Weighted Anderson clusters for a spin-½ Heisenberg strip with five sites, one triangle and one octagon per cell

Each cell n ∈ ℤ has spins aₙ, bₙ, cₙ, dₙ and fₙ of length ½ (ħ = 1), and

H = Σₙ [aₙ·bₙ + aₙ·dₙ + bₙ·dₙ + bₙ·fₙ + cₙ·aₙ₊₁ + dₙ·bₙ₊₁ + fₙ·cₙ₊₁].

Bound the ground-state energy per cell, e, by sharing each coupling among its copies in a finite cluster, equally and then optimally.

Gaps come from the printed, rounded bounds.

If the translates of K add up to H, then e is at least K's lowest level. All bounds are verified and rounded outwards. On the consecutive sites f₁, a₂, b₂, c₂, d₂, f₂, a₃, b₃ (written f₁…b₃), equal shares give

K = (1/2) (a₂·b₂ + a₃·b₃) + a₂·d₂ + b₂·d₂ + b₂·f₂ + c₂·a₃ + d₂·b₃ + f₁·c₂.

The sectors of K begin at −3.00603 for total spin 0 (14 multiplets), −2.790 for 1 (28), −1.921 for 2 (20), −0.371 for 3 (7) and 1.75 for 4 (1). So e ≥ −3.007.

The lowest multiplet has ⟨a₂·b₂⟩ = 0.07 and ⟨a₃·b₃⟩ = −0.49. To first order, moving part of a positive coupling to a copy with a higher mean raises the level. Optimizing and rounding gives

K = a₂·b₂ + a₂·d₂ + b₂·d₂ + b₂·f₂ + c₂·a₃ + d₂·b₃ + f₁·c₂.

The sectors of K begin at −(7 + 2√5)/4 ≈ −2.86803 for total spin 0, −(7 + 2√5)/4 ≈ −2.86803 for 1, −1.901 for 2, −0.401 for 3 and 1.75 for 4. So e ≥ −2.869.

Matrix-product states of bond dimension χ give e ≤ −1.659 (χ = 2), −2.016 (χ = 4), −2.223 (χ = 8), −2.267 (χ = 16), −2.291 (χ = 32) and −2.297 (χ = 48). For 11 of the 29 clusters tried, picked by their results, the table has the lower bound with equal shares, that level's total spin, and the bound with optimized shares. A gap is the distance to −2.297 as a fraction of |e| ≈ 2.297.

cluster | spins | states | equal shares | total spin | gap | optimized | gap | time
d₁…a₃ | 8 | 256 | −2.75 | degenerate | 20% | −2.75 | 20% | 0.01 s
a₁…d₂ | 9 | 512 | −2.906 | ½ | 27% | −2.771 | 21% | 0.06 s
b₁…f₂ | 9 | 512 | −2.858 | ½ | 24% | −2.754 | 20% | 0.06 s
c₁…a₃ | 9 | 512 | −2.660 | degenerate | 16% | −2.650 | 15% | 0.04 s
d₁…b₃ | 9 | 512 | −2.922 | ½ | 27% | −2.652 | 15% | 0.05 s
f₁…c₃ | 9 | 512 | −2.808 | ½ | 22% | −2.760 | 20% | 0.04 s
c₁…b₃ | 10 | 1024 | −2.907 | 1 | 27% | −2.618 | 14% | 0.1 s
f₁…f₃ | 11 | 2048 | −2.647 | ½ | 15% | −2.546 | 11% | 0.1 s
d₁…f₃ | 12 | 4096 | −2.659 | 0 | 16% | −2.546 | 11% | 0.2 s
d₁…a₄ | 13 | 8192 | −2.597 | ½ | 13% | −2.484 | 8.1% | 0.4 s
c₁…a₄ | 14 | 16384 | −2.581 | 1 | 12% | −2.438 | 6.1% | 1 s

So −2.438 ≤ e ≤ −2.297. The lower bound comes from the row c₁…a₄, by a separate certificate that is not printed. Optimized, f₁…f₃ already beats the −2.581 of 14 spins with equal shares. The cluster a₁…d₂, which cuts c₀·a₁, d₀·b₁, f₀·c₁ on the left and b₂·f₂, c₂·a₃, d₂·b₃ on the right, leaves an optimized gap of 0.474, which is 1.3 times the 0.353 of c₁…a₃, which cuts a₁·d₁, b₁·d₁, b₁·f₁, f₀·c₁ on the left and a₃·b₃, a₃·d₃, d₂·b₃, f₂·c₃ on the right.

On c₁…a₄, the rounded shares below, listed from left to right, prove e ≥ −2.439. This cluster's −2.438 in the table above uses the shares before rounding. At the optimum, some state of the lowest level gives all copies of a term one mean. The means are uncertified.

term | copies' means at equal shares | new shares | common mean at the optimum | trial state
aₙ·bₙ | −0.08, 0.004 | 0.66, 0.34 | −0.073 | −0.153
aₙ·dₙ | −0.32, −0.71 | 0.84, 0.16 | −0.424 | −0.338
bₙ·dₙ | −0.17, −0.02 | 0.7, 0.3 | −0.119 | −0.067
bₙ·fₙ | −0.31, −0.59 | 0.71, 0.29 | −0.426 | −0.377
cₙ·aₙ₊₁ | −0.59, −0.18, −0.45 | 0.3, 0.21, 0.49 | −0.480 | −0.432
dₙ·bₙ₊₁ | −0.57, −0.36 | 0.36, 0.64 | −0.435 | −0.461
fₙ·cₙ₊₁ | −0.71, −0.51 | 0.16, 0.84 | −0.479 | −0.469

Periodic rings have the uncertified energies per cell −2.3863 for 2 cells (inside [−2.438, −2.297]) and −2.1749 for 3 (above).

With coupling J on fₙ·cₙ₊₁, the cluster f₁…b₃ has these rounded best shares. The upper bounds use χ ≤ 16.

J | equal-share bound | shares of aₙ·bₙ | e ≥ | e ≤
0.25 | −2.652 | 0.75, 0.25 | −2.608 | −2.063
0.5 | −2.743 | 0.9, 0.1 | −2.665 | −2.077
1.5 | −3.327 | 1, 0 | −3.155 | −2.547
2 | −3.672 | 1, 0 | −3.485 | −2.871